The mixture A₅B₅C₄ in a two-dimensional trap, with Coulomb forces

Five bosons A of mass 3, five bosons B of mass 6 and four bosons C of mass 2 move in ℝ², each with p²/2m + ½mx² (ħ = ω = 1). A pair at distance r has V = 0.1/r for AA, V = 0.3/r for AB, V = 0.2/r for AC, V = 0.9/r for BB, V = 0.6/r for BC and V = 0.4/r for CC. E is the ground-state energy.

Bounds, including those on the pairs' levels, are rounded outwards (lower ones down, upper ones up). The gap and its percentage come from the printed numbers.

The total mass is 15 + 30 + 8 = 53. Post's identity makes H − 1 a sum of pair terms ½wp² + ½kr² + V, with k = mm′/53 and w = (m + m′)²/(53mm′). Bazley's projection certifies their levels.
pair | number | k | w | √(wk) | first order | level ≥
AA | 10 | 9/53 | 4/53 | 0.1132 | 0.1132 + 0.2171 | 0.2718
AB | 25 | 18/53 | 9/106 | 0.1698 | 0.1698 + 0.7520 | 0.6124
AC | 20 | 6/53 | 25/318 | 0.09434 | 0.0943 + 0.3883 | 0.3277
BB | 10 | 36/53 | 4/53 | 0.2264 | 0.2264 + 2.7630 | 1.4232
BC | 20 | 12/53 | 16/159 | 0.1509 | 0.1509 + 1.3025 | 0.7793
CC | 6 | 4/53 | 4/53 | 0.07547 | 0.0755 + 0.7090 | 0.4086
So E ≥ 1 + 10 × 0.2718 + 25 × 0.6124 + 20 × 0.3277 + 10 × 1.4232 + 20 × 0.7793 + 6 × 0.4086 = 57.8516.

The internal kinetic energy of A₅, B₅ and C₄ can be reshared, since any normalized mix of pᵢ − P/N, pⱼ − P′/N′ and two species' relative momentum is conjugate to r, with P and P′ their total momenta. A share s from N bosons of total mass M gives like pairs w = 4s/M, and n unlike pairs √w = Σ√(s(N − 1)²/Mn) + √((M + M′)²/53MM′n). A gives 0.26 (was 15/53) to AA, 0.59 (was 30/53) to AB and 0.15 (was 8/53) to AC; B gives 0.27 (was 15/53) to AB, 0.58 (was 30/53) to BB and 0.15 (was 8/53) to BC; C gives 0.27 (was 15/53) to AC, 0.58 (was 30/53) to BC and 0.15 (was 8/53) to CC (1.4 s to optimize).
pair | w, rounded down | √(wk) | first order | level ≥
AA | 0.26 × 4/15 ≥ 0.069333 | 0.1085 | 0.1085 + 0.2217 | 0.2682
AB | [√(0.59 × 16/375) + √(0.27 × 8/375) + √(9/2650)]² ≥ 0.085751 | 0.1707 | 0.1707 + 0.7501 | 0.6131
AC | [√(0.15 × 4/75) + √(0.27 × 9/160) + √(529/127200)]² ≥ 0.076822 | 0.09326 | 0.0933 + 0.3906 | 0.3268
BB | 0.58 × 2/15 ≥ 0.077333 | 0.2292 | 0.2292 + 2.7462 | 1.4255
BC | [√(0.15 × 2/75) + √(0.58 × 9/160) + √(361/63600)]² ≥ 0.10189 | 0.1519 | 0.1519 + 1.2984 | 0.7801
CC | 0.15 × 1/2 ≥ 0.075000 | 0.07524 | 0.0752 + 0.7101 | 0.4084
Now E ≥ 1 + 10 × 0.2682 + 25 × 0.6131 + 20 × 0.3268 + 10 × 1.4255 + 20 × 0.7801 + 6 × 0.4084 = 57.8529.

From above take exp(−½Σar²), with a = 0.11 for AA, 0.13 for AB, 0.061 for AC, 0.063 for BB, 0.04 for BC and −0.0049 for CC. A pair has ⟨r²⟩ = R and ⟨1/r⟩ = √(π/R), where R is its resistance in a network of conductances a. Modes within A have stiffness 5 × 0.11 + 5 × 0.13 + 4 × 0.061 = 1.444, within B have stiffness 5 × 0.13 + 5 × 0.063 + 4 × 0.04 = 1.125 and within C have stiffness 5 × 0.061 + 5 × 0.04 − 4 × 0.0049 = 0.4854. Energies are rounded up.
pair | R | (1/2)a(1/m + 1/m′) | (1/2)kR | ⟨V⟩ | all such pairs
AA | 2/1.444 ≈ 1.385 | 0.0367 | 0.1176 | 0.1507 | 3.0500
AB | (4/5)/1.444 + (4/5)/1.125 + 1/3.733 ≈ 1.533 | 0.0325 | 0.2604 | 0.4295 | 18.0600
AC | (4/5)/1.444 + (3/4)/0.4854 + 1/1.862 ≈ 2.636 | 0.0255 | 0.1493 | 0.2184 | 7.8640
BB | 2/1.125 ≈ 1.77778 | 0.0105 | 0.6038 | 1.1965 | 18.1080
BC | (4/5)/1.125 + (3/4)/0.4854 + 1/1.687 ≈ 2.849 | 0.0134 | 0.3226 | 0.6301 | 19.3220
CC | 2/0.4854 ≈ 4.120 | −0.0024 | 0.1555 | 0.3493 | 3.0144
With the centre of mass, E ≤ 70.4184.

So 57.8529 ≤ E ≤ 70.4184. The gap 12.5655 is 29% of the trial state's Σ|⟨V⟩| = 43.3, and resharing gained little. Gaussians of the unrounded widths overshoot the reshared levels by totals of 0.2513 for AA, 2.6192 for AB, 1.1094 for AC, 3.9655 for BB, 3.8096 for BC and 0.6330 for CC, leaving 0.1775 for the trial state's extra kinetic energy and rounding.

Scaling every V gives:
V for AB | A's share to AB | Post | reshared | upper
0.06/r | 0.53 | 27.223 | 27.229 | 28.951
1.2/r | 0.57 | 127.689 | 127.691 | 171.202